Boundary terms in a cluster bound for the Emery model on the CuO₃ chain

Spin-½ holes move on an infinite one-dimensional lattice with sites A, B, C and D in each cell. A is copper, and the rest oxygen. Each cell's bonds, with the far end's cell offset in brackets, are of three types:
  α (Cu–O): A–B, B–A(1), with t = 1, V = 0.5
  β (Cu–O): A–C, A–D, with t = 1, V = 0.5
  γ (O–O): B–C, B–D, B–C(1), B–D(1), with t = 0.5, V = 0
Coordination numbers are 4 for A, 6 for B, and 3 for C and D.

  H = Σ_bonds [−t T_ij + V n_i n_j] + Σ_sites [U d_i + ε n_i],

with T_ij = Σ_σ (c†_iσ c_jσ + h.c.), n_i = n_i↑ + n_i↓ and d_i = n_i↑ n_i↓. Here U = 8, ε = 0 on A; U = 3, ε = 4 on B, C and D. There are n = 3/16 holes per site, or 3/4 per cell, and e is the ground-state energy per site.

Take the cluster B0 C0 A1 B1 C1 D1, with sites numbered 1 to 6 in that order. Sites are named by position, so B1 is site B of cell 1. Which equalities between the means of equivalent operators raise its lower bound on e most, starting from equal weights?

Bounds are rounded outwards (lower ones down, upper ones up). Gaps and percentages come from the printed numbers.

Averaging a ground state over the lattice's symmetries keeps its energy and gives equivalent terms equal means. The equivalent sites are C ~ D. So if a cluster operator h has the same total coefficient, for each type of term, as one cell of H − μ Σ n_i, then 4e − 0.75μ = ⟨h⟩, which is at least the lowest level λ of h over all sectors of particle number and Sᶻ. Each bound has its own best μ, and a cluster's means refer to a mixture of the lowest states of h with the right density. The cluster has the bonds α 13 34, β 35 36, γ 12 15 16 45 46. Equal weights give
  h = −(T_13 + T_34 + T_35 + T_36) − 0.4(T_12 + T_15 + T_16 + T_45 + T_46) + 8 d_3 + 1.5(d_1 + d_4) + 2(d_2 + d_5 + d_6) + 0.5(n_1 n_3 + n_3 n_4 + n_3 n_5 + n_3 n_6) + 2(n_1 + n_4) + (8/3)(n_2 + n_5 + n_6) − μ[0.5(n_1 + n_4) + (2/3)(n_2 + n_5 + n_6) + n_3],
and e ≥ −0.3090 at μ ≈ −1.65. The largest sector has 400 states. Some of the means that should agree are (uncertified)
  n_2 0.001, n_5 0.071, n_6 0.071;
  T_12 0.025, T_15 0.182, T_16 0.182, T_45 0.179, T_46 0.179.

Upper bounds come from trial states. Uncorrelated sites, filled at random so as to minimize just the on-site terms, have energy 0. A Hartree–Fock state (local spins up to 0.30, a net spin of 0.09 per site) gives e ≤ −0.2082. Matrix-product states of bond dimension 16, 40 and 100 give e ≤ −0.2168, −0.2173 and −0.2174. A gap is the distance from a lower bound to −0.2174, relative to the energy 0.2174 gained over the uncorrelated sites.

If operators F and G are equivalent in the lattice, a multiple of F − G may be added to h, and the best one forces ⟨F⟩ = ⟨G⟩. For the four types of operator whose means disagree most, among simple ones on up to three orbitals, imposing just the most violated relation gives
  T_15 − T_12, with mean 0.157: e ≥ −0.2836;
  n_5 − n_2, with mean 0.070: e ≥ −0.2836;
  T_13 − T_34, with mean 0.008: e ≥ −0.3090;
  n_1 − n_4, with mean 0.003: e ≥ −0.3090.
Each step below makes such trials and keeps the best, reoptimizing all coefficients. An arrow is a translation, and ~ another symmetry.
step | F | G | their sites | ⟨F⟩, ⟨G⟩ before | both after | lower bound | its rise as a share of the starting gap
1 | T_15 | T_12 | B0 C1 ~ B0 C0 | 0.182, 0.025 | 0.112 | −0.2836 | 28%
2 | T_36 | T_35 | A1 D1 ~ A1 C1 | 0.409, 0.233 | 0.296 | −0.2749 | 9.5%
3 | T_13 | T_34 | B0 A1 ~ A1 B1 | 0.534, 0.490 | 0.512 | −0.2746 | 0.3%

Every step only shifts weight between terms that h already had. Rounded to three decimals, the final certificate, at μ = −1.464, adds to h
  1.703(T_15 − T_12) + 0.395(T_36 − T_35) + 0.054(T_13 − T_34).
With 0, 1, 2, … holes the lowest levels are about 0.000, −0.00008, 0.89, 2.40, 4.48, 8.65, 13.21, 18.35, 24.01, 30.54, 37.59, 46.67, 60.71. The proved minimum gives e ≥ [−0.0001 − 1.464 × 0.75]/4 ≥ −0.2746.

Optimizing the weights of H's terms imposes 14 relations and gives −0.2746. Whole families, with S_i the spin at i, P_ij = c†_i↑ c†_i↓ c_j↓ c_j↑ + h.c., X_ij = Σ_σ (c†_iσ c_jσ + h.c.) n_i,−σ, Y_ij = Σ_σ (c†_iσ c_jσ + h.c.)(n_i,−σ − n_j,−σ)², S_ij = ½ c†_i σ c_j + h.c. (σ being the Pauli matrices) and R_kij = c†_k↑ c†_k↓ (c_i↓ c_j↑ + c_j↓ c_i↑) + h.c., add next to nothing to that. The trials were of n_i n_j, S_i·S_j, P_ij, X_ij, Y_ij, n_i d_j, d_i d_j, n_k T_ij, S_k·S_ij, R_kij, d_k T_ij, n_k n_i n_j, n_k S_i·S_j and d_k S_i·S_j, each alone, and of those on two orbitals together.

The gap 0.0572 of the best bound splits among the terms of H by the difference of their uncertified means:
term | coefficient per site | mean in the bound | in the best trial state | part of the gap
d_i on A | 2 | 0.00000 | 0.00178 | 0.004
d_i on B | 0.75 | 0.00000 | 0.00120 | 0.001
n_i on B | 1 | 0.11887 | 0.09403 | −0.025
d_i on C and D | 1.5 | 0.00000 | 0.00006 | 0.00009
n_i on C and D | 2 | 0.03962 | 0.04042 | 0.002
T_ij on α bonds | −0.5 | 0.51225 | 0.39344 | 0.059
n_i n_j on α bonds | 0.25 | 0.00000 | 0.02038 | 0.005
T_ij on β bonds | −0.5 | 0.29575 | 0.30247 | −0.003
n_i n_j on β bonds | 0.25 | 0.00000 | 0.00157 | 0.0004
T_ij on γ bonds | −0.5 | 0.13725 | 0.10881 | 0.014

Result: −0.2746 ≤ e ≤ −0.2174, a gap of 26%. The lower bound comes from step 3, as worked above. The best mean-field energy found, −0.2082, is too high by 0.0092 to 0.0664.